Temple's inequality by Wick ordering in two dimensions

(a) A particle in two dimensions has H = −∇² + V with V = x⁴/10 + x²y²/10 + y⁴/2 + x²y/4 + x² + y² (ħ²/2m = 1). E₀ is its lowest energy. Enclose E₀ from the mean and variance of H in a Gaussian.
(b) As in (a), with V = x⁴/4 + x²y²/10 + y⁴/2 + x²y/4 + x² + y².
(c) As in (a), with V = 2x⁴ + x²y²/10 + y⁴/2 + x²y/4 + x² + y².

Bounds are rounded outwards (lower ones down, upper ones up), and energy variances are rounded up. Gaps and percentages come from the rounded numbers as printed.

(a) The ground state is unchanged by every reversal of coordinates that keeps V; let E₁ be the next such level. With V₀ = x² + 9y²/4,
  V − V₀ = (1/10)(x² − y²/8 − 5/8)² + (319/640)(y² − 405/319)² + (1/8)(xy + x)² − 1075/1276
V₀'s first such excited state is the one that grows as y times its Gaussian, at 1 + 3/2 + 3 = 11/2, so E₁ ≥ 11/2 − 1075/1276 > 23/5 = ρ. If E₁ ≥ ρ, then (H − E₀)(H − ρ) ≥ 0, so a state of mean energy η < ρ and variance σ² gives Temple's bounds η − σ²/(ρ − η) ≤ E₀ ≤ η.

If a Gaussian φ² gives x the variance α, the Wick powers :x²: = x² − α, :x³: = x³ − 3αx and :x⁴: = x⁴ − 6αx² + 3α² are orthogonal, with ⟨(:xⁿ:)²⟩ = n!αⁿ. Mixed powers are their products. In them, the constant term of Hφ/φ is η and the rest gives σ².

Take φ = e^(−x²/2 − 3y²/4), with variances (1/2, 1/3). Then
  Hφ/φ = x⁴/10 + x²y²/10 + y⁴/2 + x²y/4 − 5y²/4 + 5/2
    = (1/10):x⁴: + (1/10):x²y²: + (1/2):y⁴: + (1/4):x²y: + (1/3):x²: − (1/5):y²: + (1/8):y: + 281/120
  σ² = (1/10)²(3/2) + (1/10)²(1/9) + (1/2)²(8/27) + (1/4)²(1/6) + (1/3)²(1/2) + (1/5)²(2/9) + (1/8)²(1/3) ≤ 0.171
with 43% of that from :y⁴:. So η = 281/120 and E₀ ≥ 281/120 − 0.171/(23/5 − 281/120) > 2.265.

Take φ = e^(−9x²/16 − 3y²/4), with variances (4/9, 1/3). Then
  Hφ/φ = x⁴/10 + x²y²/10 + y⁴/2 + x²y/4 − 17x²/64 − 5y²/4 + 21/8
    = (1/10):x⁴: + (1/10):x²y²: + (1/2):y⁴: + (1/4):x²y: + (11/320):x²: − (37/180):y²: + (1/9):y: + 1007/432
  σ² = (1/10)²(2048/2187) + (1/10)²(64/729) + (1/2)²(8/27) + (1/4)²(32/243) + (11/320)²(32/81) + (37/180)²(2/9) + (1/9)²(1/3) ≤ 0.107
with 69% of that from :y⁴:. So η = 1007/432 and E₀ ≥ 1007/432 − 0.107/(23/5 − 1007/432) > 2.283.

So 2.283 ≤ E₀ ≤ 2.332, a gap of 2.1% of the zero-point energy. Numerically (uncertified) E₀ ≈ 2.3202. On the same scale the lower bounds 2.265 and 2.283 miss it by 2.4% and 1.6%, and the upper bounds 2.342 and 2.332 by 0.94% and 0.51%.

(b) With V₀ = x² + 9y²/4,
  V − V₀ = (1/4)(x² − 3y²/10 − 1/2)² + (191/400)(y² − 265/191)² + (1/4)(xy + x/2)² + 3x²/16 − 375/382
V₀'s first such excited state is the one that grows as y times its Gaussian, at 1 + 3/2 + 3 = 11/2, so E₁ ≥ 11/2 − 375/382 > 9/2 = ρ.

Take φ = e^(−3x²/4 − 3y²/4), with variances (1/3, 1/3). Then
  Hφ/φ = x⁴/4 + x²y²/10 + y⁴/2 + x²y/4 − 5x²/4 − 5y²/4 + 3
    = (1/4):x⁴: + (1/10):x²y²: + (1/2):y⁴: + (1/4):x²y: − (43/60):x²: − (13/60):y²: + (1/12):y: + 437/180
  σ² = (1/4)²(8/27) + (1/10)²(4/81) + (1/2)²(8/27) + (1/4)²(2/27) + (43/60)²(2/9) + (13/60)²(2/9) + (1/12)²(1/3) ≤ 0.225
with 51% of that from :x²:. So η = 437/180 and E₀ ≥ 437/180 − 0.225/(9/2 − 437/180) > 2.319.

Take φ = e^(−5x²/8 − 3y²/4), with variances (2/5, 1/3). Then
  Hφ/φ = x⁴/4 + x²y²/10 + y⁴/2 + x²y/4 − 9x²/16 − 5y²/4 + 11/4
    = (1/4):x⁴: + (1/10):x²y²: + (1/2):y⁴: + (1/4):x²y: + (17/240):x²: − (21/100):y²: + (1/10):y: + 289/120
  σ² = (1/4)²(384/625) + (1/10)²(16/225) + (1/2)²(8/27) + (1/4)²(8/75) + (17/240)²(8/25) + (21/100)²(2/9) + (1/10)²(1/3) ≤ 0.135
with 55% of that from :y⁴:. So η = 289/120 and E₀ ≥ 289/120 − 0.135/(9/2 − 289/120) = 14119/6024 > 2.343.

So 2.343 ≤ E₀ ≤ 2.409, a gap of 2.8% of the zero-point energy. Numerically (uncertified) E₀ ≈ 2.3958. On the same scale the lower bounds 2.319 and 2.343 miss it by 3.2% and 2.2%, and the upper bounds 2.428 and 2.409 by 1.3% and 0.55%.

(c) With V₀ = 9x²/4 + 9y²/4,
  V − V₀ = 2(x² + y/16 − 27/80)² + (1/2)(y² − 13/10)² + x²y²/10 + x²/10 + (27/640)(y + 1)² − 223/200
V₀'s first such excited state is the one that grows as y times its Gaussian, at 3/2 + 3/2 + 3 = 6, so E₁ ≥ 6 − 223/200 > 24/5 = ρ.

Take φ = e^(−x² − y²), with variances (1/4, 1/4). Then
  Hφ/φ = 2x⁴ + x²y²/10 + y⁴/2 + x²y/4 − 3x² − 3y² + 4
    = 2:x⁴: + (1/10):x²y²: + (1/2):y⁴: + (1/4):x²y: + (1/40):x²: − (89/40):y²: + (1/16):y: + 119/40
  σ² = 2²(3/32) + (1/10)²(1/64) + (1/2)²(3/32) + (1/4)²(1/32) + (1/40)²(1/8) + (89/40)²(1/8) + (1/16)²(1/4) ≤ 1.03
with 60% of that from :y²:. So η = 119/40 and E₀ ≥ 119/40 − 1.03/(24/5 − 119/40) = 7039/2920 > 2.410.

Take φ = e^(−x² − 3y²/4), with variances (1/4, 1/3). Then
  Hφ/φ = 2x⁴ + x²y²/10 + y⁴/2 + x²y/4 − 3x² − 5y²/4 + 7/2
    = 2:x⁴: + (1/10):x²y²: + (1/2):y⁴: + (1/4):x²y: + (1/30):x²: − (9/40):y²: + (1/16):y: + 173/60
  σ² = 2²(3/32) + (1/10)²(1/36) + (1/2)²(8/27) + (1/4)²(1/24) + (1/30)²(1/8) + (9/40)²(2/9) + (1/16)²(1/3) ≤ 0.465
with 81% of that from :x⁴:. So η = 173/60 and E₀ ≥ 173/60 − 0.465/(24/5 − 173/60) = 18221/6900 > 2.640.

So 2.640 ≤ E₀ ≤ 2.884, a gap of 8.5% of the zero-point energy. Numerically (uncertified) E₀ ≈ 2.8577. On the same scale the lower bounds 2.410 and 2.640 miss it by 16% and 7.6%, and the upper bounds 2.975 and 2.884 by 4.1% and 0.92%.